A spin-5 Bose gas with collision energies 2, 6, 3, 0, 7, 6: bounds for all particle numbers

N bosons of spin f = 5 share one spatial mode, so each has 11 states. With n_F the number of pairs of total spin F = 0, 2, 4, 6, 8, 10,
H = 2 n₀ + 6 n₂ + 3 n₄ + 7 n₈ + 6 n₁₀.
Bound the ground-state energy E_N for every N, and the energy per pair e = lim 2E_N/N².

Bounds are rounded outwards (lower ones down, upper ones up), and the certificate's constant and x_F terms down. Gaps and percentages come from the printed numbers.

The energy per pair is linear in the fractions x_F of pairs with each F, and any condensate bounds it from above. In one Zeeman state the x_F are squared Clebsch–Gordan coefficients, and the energies are about 6 for |5⟩, 6.474 for |4⟩, 4.276 for |3⟩, 4.392 for |2⟩, 4.868 for |1⟩ and 4.583 for |0⟩. The lowest has x = (0, 0, 0, 28/85, 24/95, 135/323). Among all superpositions of two Zeeman states, the following have the two lowest interior minima. The state √p |5⟩ + √(1 − p) |−2⟩ has at most 6 p² + 4.3918 (1 − p)² + 3.7832 p(1 − p), which is at most 3.446 at p = 0.378. The state √p |5⟩ + √(1 − p) |−3⟩ has at most 6 p² + (6906/1615) (1 − p)² + 4.5901 p(1 − p), which is at most 3.586 at p = 0.348. Varying all 11 amplitudes gives e ≤ 3.387, with x ≈ (0, 0.0112, 0.2430, 0.3329, 0.1134, 0.2995).

For k = 1, …, 10, the rank-k multipole's square, N + 2 Σ R_k(F) n_F with the 6j symbol R_k(F) = 11{5 5 F; 5 5 k}, isn't negative. So G_k = Σ R_k(F) x_F ≥ −1/(N − 1), which tends to 0. Minimizing over the x_F under such conditions bounds e from below. Start from e ≥ 0 at x₆ = 1, and each time impose the violated one that gains most. Bounds come from the unrounded minima.
1. G₅ = (−156 x₀ + 22 x₂ + 40 x₄ − 59 x₆ + 66 x₈ + 9 x₁₀)/156 is −0.378 there. Imposing G₅ ≥ 0 gives e ≥ 1.787, at x₄ = 59/99 and x₆ = 40/99. In its place, G₁ (which was −0.30) would give 1.588, G₂ (which was −0.38) would give 0.552 and G₆ (which was −0.096) would give 0.174.
2. G₁ = (−30 x₀ − 27 x₂ − 20 x₄ − 9 x₆ + 6 x₈ + 25 x₁₀)/30 is −14/27 there. Imposing G₁ ≥ 0 gives e ≥ 3.262, at x₄ ≈ 0.339, x₆ ≈ 0.287 and x₁₀ ≈ 0.374. In its place, G₄ (which was −0.21) would give 2.663, G₇ (which was −0.096) would give 2.183 and G₂ (which was −0.063) would give 1.950.
3. G₄ = (234 x₀ + 36 x₂ − 107 x₄ + 36 x₆ + 36 x₈ + 36 x₁₀)/234 is −0.053 there. Imposing G₄ ≥ 0 gives e ≥ 3.315, at x₄ ≈ 0.252, x₆ ≈ 0.340, x₈ ≈ 0.111 and x₁₀ ≈ 0.297. In its place, G₇ (which was −0.032) would give 3.285.
All 10 now hold. As Σ x_F = 1,
2 x₀ + 6 x₂ + 3 x₄ + 7 x₈ + 6 x₁₀ ≥ 3.3149 + 7.148 G₅ + 2.545 G₁ + 0.9869 G₄ + 7.3912 x₀ + 3.8157 x₂,
so for every N, 3.3149 N(N − 1) − 10.6799 N ≤ 2E_N ≤ 3.387 N(N − 1). This certificate is rounded. The unrounded one, which isn't printed, proves the stronger 3.315.

Unrounded, the best condensate has, for k ≤ 8, G₁ ≈ 0.00024, G₂ ≈ 0.040, G₃ ≈ 0.25, G₄ ≈ 0.0053, G₅ ≈ 0.0032, G₆ ≈ 0.046, G₇ ≈ 0.048, G₈ ≈ 0.15. With its energy rounded up to 3.387, the excess of 0.0721 over 3.3149 comes from the certificate's terms (multiplier times value in the unrounded state), led by 3.8157·0.0112 for x₂ (59%), 7.148·0.00322 for G₅ (32%) and 0.9869·0.00533 for G₄ (7%). The other 2% is rounding and smaller terms.

Any q of the bosons have at least the q-particle ground energy, so that energy per pair also bounds e. It can be taken for the plain H, or after subtracting the best multiples of the G_k.
q | levels | e ≥, plain | e ≥, with G_k | gap | time
2 | 6 | 0.000 | 3.315 | 5.9% | 1 ms
3 | 18 | 1.193 | 3.315 | 5.9% | 80 ms
4 | 55 | 2.041 | 3.315 | 5.9% | 0.2 s
6 | 338 | 2.344 | 3.315 | 5.9% | 0.7 s
Gaps are shares of 152/33 − 3.387, the gain over the mean pair energy. So 3.315 ≤ e ≤ 3.387, with the lower bound from the unrounded certificate. With the energy capped at that upper bound, the linear program proves that the optimal condensate has x₀ ≤ 0.010 and a spin per boson, √(30 G₁), of at most 0.93.

At finite N, the bounds on E_N are:
N | ≥ (same certificate) | ≥ (linear program at this N) | ≤ (diagonalization) | ≤ (condensate)
5 | 6.4 | 9.5 | 23.1 | 33.9
6 | 17.6 | 21.2 | 35.2 | 50.9
8 | 50.0 | 54.4 | 77.2 | 94.9
9 | 71.2 | 75.9 | 100.7 | 122.0
12 | 154.7 | 160.0 | 194.4 | 223.6